A particle in a convex hexagon

The vertices are A(2, 0), B(6, 0), C(7, 4), D(1, 6), E(0, 2) and F(0, 1). Bound the lowest eigenvalue λ of the continuum −∇² with hard walls.

Bounds are rounded outwards (lower ones down, upper ones up), and mean energies are rounded up. Gaps and errors come from the printed bounds.

Each side has a linear function d that vanishes on it, and a point's distance from it is d/|∇d|.

side | function | length | value at (3, 3) | length/distance
AB | d₁ = y | 4 | 3 | 4/3
BC | d₂ = y + 24 − 4x | √17 | 15 | 17/15
CD | d₃ = 19 − x − 3y | 2√10 | 7 | 20/7
DE | d₄ = 4x + 2 − y | √17 | 11 | 17/11
EF | d₅ = x | 1 | 3 | 1/3
FA | d₆ = x + 2y − 2 | √5 | 7 | 5/7

The area is S = 31, the perimeter P = 21.807, and the last column adds up to Q = 7.9169. As 13d₁ + 4d₃ + d₄ = 78, the inradius is R ≤ 78/(13 + 4√10 + √17) ≤ 2.620. With j = 2.4048255… the first zero of J₀, the classical inequalities for convex regions give:

name | inequality | bound
Hersch | λ ≥ (π/2R)² | 0.3594
Makai | λ ≥ (πP/4S)² | 0.3052
Faber–Krahn | λ ≥ πj²/S | 0.5860
Pólya–Szegő | λ ≤ j²Q/2S | 0.7385
Pólya | λ ≤ (πP/2S)² | 1.221

Next, |∇ψ|² = (1/10)(∂xψ + 3∂yψ)² + (1/10)(3∂xψ − ∂yψ)². The longest chords in these directions are (17/10)×(1, 3) (between A and (37/10, 51/10)) and 2×(3, −1) (between E and B). On a chord t×v, the squared derivative along v costs at least π²/t², so λ ≥ π²(10/289 + 1/40) ≥ 0.5882.

Barta's bound is the infimum of −∇²φ/φ for a positive φ. With φ = d₁^0.65 d₂^0.8 d₃^0.85 d₄^0.85 d₆^0.25 that ratio is

0.2275/d₁² + 2.72/d₂² + 1.275/d₃² + 2.1675/d₄² + 0.9375/d₆² − 1.04/(d₁d₂) + 3.315/(d₁d₃) + 1.105/(d₁d₄) − 0.65/(d₁d₆) − 1.36/(d₂d₃) + 23.12/(d₂d₄) + 0.8/(d₂d₆) + 1.445/(d₃d₄) + 2.975/(d₃d₆) − 0.85/(d₄d₆).

Exact Bernstein coefficients on 13 triangles show it to be at least 0.425. At (3.3, 2.4), where d = (2.4, 13.2, 8.5, 12.8, 3.3, 6.1), it is 0.4268. This bound is below Faber–Krahn's.

Crouzeix–Raviart elements prove λ₂ ≥ 1.39, so Temple's bound is mean − variance/(1.39 − mean). The trial states are d₁d₂d₃d₄d₅d₆ times a polynomial. The mean energy and variance below belong to the polynomial that is best for Temple, and Rayleigh's upper bound has its own.

degree | terms | mean | variance | Temple | Rayleigh | gap/Rayleigh | time
0 | 1 | 0.8644 | 0.455 | no bound | 0.8644 | – | 5 ms
1 | 3 | 0.72886 | 0.134 | 0.5261 | 0.7000 | 25% | 6 ms
2 | 6 | 0.7627 | 0.1371 | 0.5441 | 0.6678 | 19% | 7 ms
4 | 15 | 0.8118 | 0.1272 | 0.5918 | 0.6487 | 8.8% | 10 ms
6 | 28 | 0.8157 | 0.1196 | 0.6074 | 0.6429 | 5.5% | 20 ms
8 | 45 | 0.81384 | 0.11492 | 0.6143 | 0.6409 | 4.2% | 40 ms

Lehmann–Goerisch with 731 quintic finite-element functions gives 0.6393156 ≤ λ ≤ 0.6393159. Measured from the latter, Temple's error at degree 8 is about 16 times Rayleigh's. At E, with 166.0°, ψ grows as r^1.08, but these polynomials as r².